Rotating before bounding: the Majorana–Hubbard model on an open chain of six sites

The γᵢ are Hermitian, with γᵢγⱼ + γⱼγᵢ = 2δᵢⱼ, and act on 8 states, of both fermion parities. A string is a Hermitian product such as iγ₁γ₂, and squares to 1. Enclose the lowest eigenvalue E₀ of
  (a) H = −iγ₁γ₂ + 3iγ₂γ₃ − iγ₃γ₄ + 3iγ₄γ₅ − iγ₅γ₆ + 3γ₁γ₂γ₃γ₄ + γ₂γ₃γ₄γ₅ + 3γ₃γ₄γ₅γ₆
  (b) H = 3iγ₁γ₂ + 3iγ₂γ₃ + 3iγ₃γ₄ + 3iγ₄γ₅ + 3iγ₅γ₆ + 2γ₁γ₂γ₃γ₄ + 2γ₂γ₃γ₄γ₅ + 2γ₃γ₄γ₅γ₆

Bounds, including intermediate ones, are rounded outwards (lower ones down, upper ones up). Percentages come from the rounded numbers as printed.

(a) A sum Σ aP of mutually anticommuting strings squares to Σ a², so it is at least −√(Σ a²). Splitting the terms into such groups,
  3iγ₂γ₃ + 3γ₃γ₄γ₅γ₆ ≥ −√(9 + 9) = −3√2
  3γ₁γ₂γ₃γ₄ + 3iγ₄γ₅ ≥ −√(9 + 9) = −3√2
  γ₂γ₃γ₄γ₅ − iγ₅γ₆ ≥ −√(1 + 1) = −√2
  −iγ₁γ₂ − iγ₃γ₄ ≥ −2 (term by term)
and E₀ ≥ −2 − 7√2 ≥ −11.8995.

A unitary U = exp(iθG/2) keeps the spectrum but changes this bound, so G and θ can be chosen to improve it. A string P that anticommutes with G becomes U†PU = cP + i·sPG, where c = cos θ and s = sin θ. G = iγ₂γ₄ with c = 0.96, s = 0.28 sends
  −iγ₁γ₂ → −(24i/25)γ₁γ₂ + (7i/25)γ₁γ₄, 3iγ₂γ₃ → (72i/25)γ₂γ₃ + (21i/25)γ₃γ₄, −iγ₃γ₄ → −(24i/25)γ₃γ₄ + (7i/25)γ₂γ₃, 3iγ₄γ₅ → (72i/25)γ₄γ₅ + (21i/25)γ₂γ₅, 3γ₃γ₄γ₅γ₆ → 2.88γ₃γ₄γ₅γ₆ − 0.84γ₂γ₃γ₅γ₆
and gives H′ = −(24i/25)γ₁γ₂ + (7i/25)γ₁γ₄ + (79i/25)γ₂γ₃ − (3i/25)γ₃γ₄ + (72i/25)γ₄γ₅ + (21i/25)γ₂γ₅ − iγ₅γ₆ + 3γ₁γ₂γ₃γ₄ + γ₂γ₃γ₄γ₅ + 2.88γ₃γ₄γ₅γ₆ − 0.84γ₂γ₃γ₅γ₆.
G = iγ₄γ₆ with c = 0.96, s = 0.28 sends
  (7i/25)γ₁γ₄ → (168i/625)γ₁γ₄ − (49i/625)γ₁γ₆, −(3i/25)γ₃γ₄ → −(72i/625)γ₃γ₄ + (21i/625)γ₃γ₆, (72i/25)γ₄γ₅ → (1728i/625)γ₄γ₅ + (504i/625)γ₅γ₆, −iγ₅γ₆ → −(24i/25)γ₅γ₆ + (7i/25)γ₄γ₅, 3γ₁γ₂γ₃γ₄ → 2.88γ₁γ₂γ₃γ₄ − 0.84γ₁γ₂γ₃γ₆, γ₂γ₃γ₄γ₅ → 0.96γ₂γ₃γ₄γ₅ + 0.28γ₂γ₃γ₅γ₆, −0.84γ₂γ₃γ₅γ₆ → −0.8064γ₂γ₃γ₅γ₆ + 0.2352γ₂γ₃γ₄γ₅
and gives H″ = −(24i/25)γ₁γ₂ + (168i/625)γ₁γ₄ − (49i/625)γ₁γ₆ + (79i/25)γ₂γ₃ − (72i/625)γ₃γ₄ + (21i/625)γ₃γ₆ + (1903i/625)γ₄γ₅ − (96i/625)γ₅γ₆ + (21i/25)γ₂γ₅ + 2.88γ₁γ₂γ₃γ₄ − 0.84γ₁γ₂γ₃γ₆ + 1.1952γ₂γ₃γ₄γ₅ − 0.5264γ₂γ₃γ₅γ₆ + 2.88γ₃γ₄γ₅γ₆.

Grouping again,
  −(24i/25)γ₁γ₂ + 1.1952γ₂γ₃γ₄γ₅ − 0.5264γ₂γ₃γ₅γ₆ ≥ −1.621
  (79i/25)γ₂γ₃ + (21i/25)γ₂γ₅ + 2.88γ₃γ₄γ₅γ₆ ≥ −4.358
  (168i/625)γ₁γ₄ − (72i/625)γ₃γ₄ − 0.84γ₁γ₂γ₃γ₆ ≥ −0.89
  2.88γ₁γ₂γ₃γ₄ + (1903i/625)γ₄γ₅ ≥ −4.192
  −(49i/625)γ₁γ₆ + (21i/625)γ₃γ₆ − (96i/625)γ₅γ₆ ≥ −0.176
so E₀ ≥ −11.237.

For an upper bound, use the original H and start from the state with iγ₂γ₃ = iγ₁γ₄ = −1, iγ₅γ₆ = 1. Apply U in turn for
  G = iγ₂γ₄, c₁ = 3/5, s₁ = 4/5
  G = iγ₄γ₆, c₂ = 4/5, s₂ = −3/5
Only products of the fixed strings have nonzero means in the starting state, so ⟨iγ₁γ₂⟩ = s₁ = 4/5, ⟨iγ₂γ₃⟩ = −c₁ = −3/5, ⟨iγ₃γ₄⟩ = s₁c₂ = 16/25, ⟨iγ₄γ₅⟩ = s₂ = −3/5, ⟨iγ₅γ₆⟩ = c₂ = 4/5, ⟨γ₁γ₂γ₃γ₄⟩ = −c₂ = −4/5, ⟨γ₂γ₃γ₄γ₅⟩ = c₁s₂ = −9/25, ⟨γ₃γ₄γ₅γ₆⟩ = −s₁ = −4/5. This gives ⟨H⟩ = −4/5 + 3·(−3/5) − 16/25 + 3·(−3/5) − 4/5 + 3·(−4/5) − 9/25 + 3·(−4/5) = −11.

Hence −11.237 ≤ E₀ ≤ −11, a gap of 2.2% of the trial energy's depth below the spectrum's mean (at 0). Numerically (uncertified) E₀ ≈ −11.0499, so the lower bound has 79% of the slack.

(b) Grouping the terms,
  3iγ₁γ₂ + 3iγ₂γ₃ ≥ −√(9 + 9) = −3√2
  3iγ₃γ₄ + 3iγ₄γ₅ ≥ −√(9 + 9) = −3√2
  2γ₂γ₃γ₄γ₅ + 3iγ₅γ₆ ≥ −√(4 + 9) = −√13
  2γ₁γ₂γ₃γ₄ + 2γ₃γ₄γ₅γ₆ ≥ −4 (term by term)
and E₀ ≥ −4 − 6√2 − √13 ≥ −16.0909.

G = iγ₁γ₃ with c = 0.6, s = −0.8 sends
  3iγ₁γ₂ → (9i/5)γ₁γ₂ − (12i/5)γ₂γ₃, 3iγ₂γ₃ → (9i/5)γ₂γ₃ + (12i/5)γ₁γ₂, 3iγ₃γ₄ → (9i/5)γ₃γ₄ − (12i/5)γ₁γ₄, 2γ₂γ₃γ₄γ₅ → 1.2γ₂γ₃γ₄γ₅ + 1.6γ₁γ₂γ₄γ₅, 2γ₃γ₄γ₅γ₆ → 1.2γ₃γ₄γ₅γ₆ − 1.6γ₁γ₄γ₅γ₆
and gives H′ = (21i/5)γ₁γ₂ − (3i/5)γ₂γ₃ + (9i/5)γ₃γ₄ − (12i/5)γ₁γ₄ + 3iγ₄γ₅ + 3iγ₅γ₆ + 2γ₁γ₂γ₃γ₄ + 1.2γ₂γ₃γ₄γ₅ + 1.6γ₁γ₂γ₄γ₅ + 1.2γ₃γ₄γ₅γ₆ − 1.6γ₁γ₄γ₅γ₆.
G = γ₁γ₂γ₃γ₅ with c = 0.96, s = 0.28 sends
  (9i/5)γ₃γ₄ → (216i/125)γ₃γ₄ + 0.504γ₁γ₂γ₄γ₅, −(12i/5)γ₁γ₄ → −(288i/125)γ₁γ₄ − 0.672γ₂γ₃γ₄γ₅, 3iγ₄γ₅ → (72i/25)γ₄γ₅ − 0.84γ₁γ₂γ₃γ₄, 3iγ₅γ₆ → (72i/25)γ₅γ₆ + 0.84γ₁γ₂γ₃γ₆, 2γ₁γ₂γ₃γ₄ → 1.92γ₁γ₂γ₃γ₄ + (14i/25)γ₄γ₅, 1.2γ₂γ₃γ₄γ₅ → 1.152γ₂γ₃γ₄γ₅ − (42i/125)γ₁γ₄, 1.6γ₁γ₂γ₄γ₅ → 1.536γ₁γ₂γ₄γ₅ − (56i/125)γ₃γ₄
and gives H″ = (21i/5)γ₁γ₂ − (3i/5)γ₂γ₃ + (32i/25)γ₃γ₄ + 2.04γ₁γ₂γ₄γ₅ − (66i/25)γ₁γ₄ + 0.48γ₂γ₃γ₄γ₅ + (86i/25)γ₄γ₅ + 1.08γ₁γ₂γ₃γ₄ + (72i/25)γ₅γ₆ + 0.84γ₁γ₂γ₃γ₆ + 1.2γ₃γ₄γ₅γ₆ − 1.6γ₁γ₄γ₅γ₆.

Grouping again,
  (21i/5)γ₁γ₂ − (66i/25)γ₁γ₄ + 0.48γ₂γ₃γ₄γ₅ ≥ −4.984
  −(3i/5)γ₂γ₃ + 1.2γ₃γ₄γ₅γ₆ ≥ −1.342
  (32i/25)γ₃γ₄ + 2.04γ₁γ₂γ₄γ₅ − 1.6γ₁γ₄γ₅γ₆ ≥ −2.892
  1.08γ₁γ₂γ₃γ₄ + 0.84γ₁γ₂γ₃γ₆ ≥ −1.369
  (86i/25)γ₄γ₅ + (72i/25)γ₅γ₆ ≥ −4.487
so E₀ ≥ −15.074.

For an upper bound, use the original H and start from the state with iγ₁γ₂ = iγ₃γ₄ = iγ₅γ₆ = −1. Apply U in turn for
  G = iγ₄γ₆, c₁ = 12/13, s₁ = 5/13
  G = iγ₁γ₃, c₂ = 15/17, s₂ = −8/17
  G = γ₂γ₃γ₄γ₆, c₃ = 40/41, s₃ = 9/41
Then ⟨iγ₁γ₂⟩ = ⟨γ₃γ₄γ₅γ₆⟩ = −c₂c₃ = −600/697, ⟨iγ₂γ₃⟩ = s₂ = −8/17, ⟨iγ₃γ₄⟩ = −c₁c₂ = −180/221, ⟨iγ₄γ₅⟩ = −s₁c₃ + c₁s₂s₃ = −8/17, ⟨iγ₅γ₆⟩ = ⟨γ₁γ₂γ₃γ₄⟩ = −c₁c₃ − s₁s₂s₃ = −600/697, ⟨γ₂γ₃γ₄γ₅⟩ = s₁s₂c₃ − c₁s₃ = −3436/9061. This gives ⟨H⟩ = 3·(−600/697) + 3·(−8/17) + 3·(−180/221) + 3·(−8/17) + 3·(−600/697) + 2·(−600/697) + 2·(−3436/9061) + 2·(−600/697) ≤ −14.6337.

Hence −15.074 ≤ E₀ ≤ −14.6337, a gap of 3.0% of the trial energy's depth below the spectrum's mean (at 0). Numerically E₀ ≈ −14.6359, so the lower bound has over 99% of the slack.